Moment hierarchy for the spin-1/2 Heisenberg model on a 3/8-depleted body-centred cubic lattice, J = (−1, 1, −1)

Spins 1/2 sit on an infinite body-centred cubic lattice with 3/8 of its sites removed. Its 3D cell has five sites (A1, A2, B1, B2, C), and B2(0,−1,0) is B2 shifted by (0,−1,0) cells. Each cell's twelve bonds form three symmetry classes:
class 1, J₁ = −1: A1–B2, A1–B2(0,−1,0), A2–B1, A2–B1(−1,0,0) (making chains)
class 2, J₂ = 1: A1–B1, A1–B1(−1,0,0), A2–B2, A2–B2(0,−1,0) (making chains)
class 3, J₃ = −1: A1–C, A1–C(−1,0,0), A2–C(0,0,1), A2–C(0,1,1) (making sheets)
H = Σ J Sᵢ·Sⱼ counts each bond once, with ħ = 1. Bound the ground-state energy per site, e.

Bounds and proved ranges are rounded outwards (lower ends down, upper ends up), and a tiny safety margin can shift even round values. Gaps and percentages come from the printed numbers.

Let c₁, c₂, c₃ be the means of ⟨S·S⟩ over each class. Then e = −0.8 c₁ + 0.8 c₂ − 0.8 c₃. Adding angular momenta shows −c₁ ≥ −1/4 on a bond, −c₃ ≥ −1/4 on a bond and 2c₂ ≥ −1 on a two-arm star (A1, B1, B1(−1,0,0)). Multiplying by 0.8, 0.8 and 0.4 and summing gives e ≥ −0.8000.

Any state bounds e from above. These repeat a unit along the given cell vectors, perhaps with commuting or disjoint gates on top, so that interval arithmetic can evaluate them on the infinite lattice.
optimized unit | repeated by | e ≤
ten unentangled spins | (1,1,2) (1,0,0) (0,1,0) | −0.6 + 10⁻⁶
ten spins with 24 commuting gates exp(−iθSᶻSᶻ), one a bond, in local axes | (1,1,2) (1,0,0) (0,1,0) | −0.6478
two 10-site clusters | (1,1,0) (1,−1,0) (0,1,2) | −0.6407
two 10-site clusters joined by two 4-site and four 3-site gates | (1,1,2) (1,0,0) (0,2,0) | −0.6537

The matrix ⟨P†Q⟩ over any list of operators is positive semidefinite in every state. A ground state averaged over symmetries keeps its energy, so entries can be equated under translations and 8 point operations, and many vanish or coincide by spin symmetries and time reversal. Optimizing over the remaining entries, or moments, is a semidefinite program, whose dual certificate is verified in interval arithmetic. Lists are centred on A1, B1 and C, with 1 included, and reach is the sum of an operator's sites' distances from the centre, in bonds. For example, with A1, B2, B1 as sites 0 to 2, the matrix's real part, summed over components, includes
P \ Q | S₀ | S₁ | S₂ | iS₀×S₁ | iS₀×S₂
S₀ | 3/4 | c₁ | c₂ | −c₁ | −c₂
S₁ | c₁ | 3/4 | ⟨S₁·S₂⟩ | c₁ | 0
S₂ | c₂ | ⟨S₁·S₂⟩ | 3/4 | 0 | c₂
iS₀×S₁ | −c₁ | c₁ | 0 | 3/8 − (1/2)c₁ | (1/2)⟨S₁·S₂⟩
iS₀×S₂ | −c₂ | 0 | c₂ | (1/2)⟨S₁·S₂⟩ | 3/8 − (1/2)c₂

rung | operators added (how many at each centre) | moments | e ≥ | relative gap to −0.6537 | uncertified c₁, c₂, c₃ | seconds
1 | Sᵢ to reach 1 (7+5+5) | 14 | −1.8001 | 175% | 0.75, −0.75, 0.75 | <0.1
2 | Sᵢ to reach 2 (20+18+23) | 57 | −1.8001 | 175% | 0.75, −0.75, 0.75 | <0.1
3 | Sᵢ·Sⱼ on bonds to reach 3 (24+24+24) | 153 | −0.7655 | 17% | 0.23, −0.48, 0.25 | <0.1
4 | Sᵢ×Sⱼ on bonds to reach 3 (24+24+24) | 340 | −0.6985 | 6.9% | 0.23, −0.41, 0.24 | 0.1
5 | rank-2 SᵢSⱼ on bonds to reach 3 (24+24+24) | 340 | −0.6985 | 6.9% | 0.23, −0.41, 0.24 | 0.1
6 | products of spins two steps apart to reach 2 (84+57+72) | 1047 | −0.6829 | 4.5% | 0.23, −0.39, 0.24 | 0.5
7 | three-spin products to reach 3 (132+104+104) | 1047 | −0.6795 | 3.9% | 0.23, −0.38, 0.24 | 1
8 | Sᵢ to reach 3 (58+42+51); Sᵢ·Sⱼ on bonds to reach 5 (84+56+76); Sᵢ×Sⱼ on bonds to reach 5 (84+56+76); rank-2 SᵢSⱼ on bonds to reach 5 (84+56+76) | 4202 | −0.6708 | 2.6% | 0.23, −0.38, 0.24 | 17
Rank 2 is the symmetric traceless part of the tensor product, and pairs two steps apart get all three products. Three-spin products live on connected triples, as Sᵢ(Sⱼ·Sₖ) and Sᵢ·(Sⱼ×Sₖ). The levels of a bond require −c₁ ≥ −0.25, but rungs 1 and 2 have −0.75 and −0.75. Rung 3 has −0.23.

Starting from rung 7's −0.6795, each group of operators is either dropped or extended by one shell, and the extensions' gains were used to choose rung 8:
operators | e ≥ if dropped | next reach (how many) | moments | e ≥ if extended
Sᵢ | −0.6801 | 3 (58+42+51) | 2112 | −0.6735
Sᵢ·Sⱼ on bonds | −0.6795 | 5 (84+56+76) | 1749 | −0.6790
Sᵢ×Sⱼ on bonds | −0.6803 | 5 (84+56+76) | 2435 | −0.6732
rank-2 SᵢSⱼ on bonds | −0.6795 | 5 (84+56+76) | 3137 | −0.6795
products of spins two steps apart | −0.6806 | not run | – | –
three-spin products | −0.6829 | 4 (164+132+112) | 1941 | −0.6790
Dropping three-spin products costs most, 0.0034 or 13% of that rung's gap. Of the extensions that were run, that of Sᵢ×Sⱼ on bonds gains most, 0.0063 or 24% of that rung's gap. Adding Sᵢ·Sⱼ on bonds gained 1.0346 at first, but none of that is lost by dropping them now.

Rung 8 raises the −0.8000 worked out above to −0.6708, with a separate certificate that isn't printed. So −0.6708 ≤ e ≤ −0.6537, which is 0.0537 to 0.0708 below the unentangled state's −0.6. Quantum Monte Carlo on 1280 sites at temperature 1/40 gives an uncertified −0.6597 ± 0.0001, 65% of the way from the lower bound to the upper. Minimizing and maximizing a mean under rung 7 and e ≤ −0.6537 bounds it too.
symmetry-averaged mean | rung 8, uncertified | best trial state | proved range
c₁ | 0.225 | 0.223 | ≥ 0.173
c₂ | −0.378 | −0.360 | −0.428 to −0.319
c₃ | 0.235 | 0.234 | ≥ 0.187
S·S on A1–A2 (2 steps) | −0.271 | not run | −0.411 to −0.128
S·S on A1–A1(1,0,0) (2 steps) | 0.232 | not run | ≥ 0.158
S·S on A1–B1(0,1,0) (3 steps) | −0.218 | not run | −0.342 to −0.025
S·S on A1–B2(1,0,0) (3 steps) | 0.219 | not run | not run
S·S on A1–A1(1,1,0) (4 steps) | 0.225 | not run | not run

At other values of J₃, rung 7 and a state with commuting gates, its repeating unit and angles chosen afresh for each row, give these bounds, beside the rung's uncertified means:
J₃ | e ≥ | e ≤ | relative gap | c₁ | c₂ | c₃ | S·S on A1–A2
−1.75 | −0.8236 | −0.7907 | 4.2% | 0.23 | −0.37 | 0.24 | −0.29
−1.5 | −0.7754 | −0.7428 | 4.4% | 0.23 | −0.38 | 0.24 | −0.28
−1.25 | −0.7273 | −0.6952 | 4.6% | 0.23 | −0.38 | 0.24 | −0.28
−0.75 | −0.6323 | −0.6007 | 5.3% | 0.23 | −0.39 | 0.23 | −0.27
−0.5 | −0.5860 | −0.5540 | 5.8% | 0.22 | −0.39 | 0.23 | −0.27
0 | −0.5079 | −0.4621 | 9.9% | 0.22 | −0.42 | −0.0001 | −0.29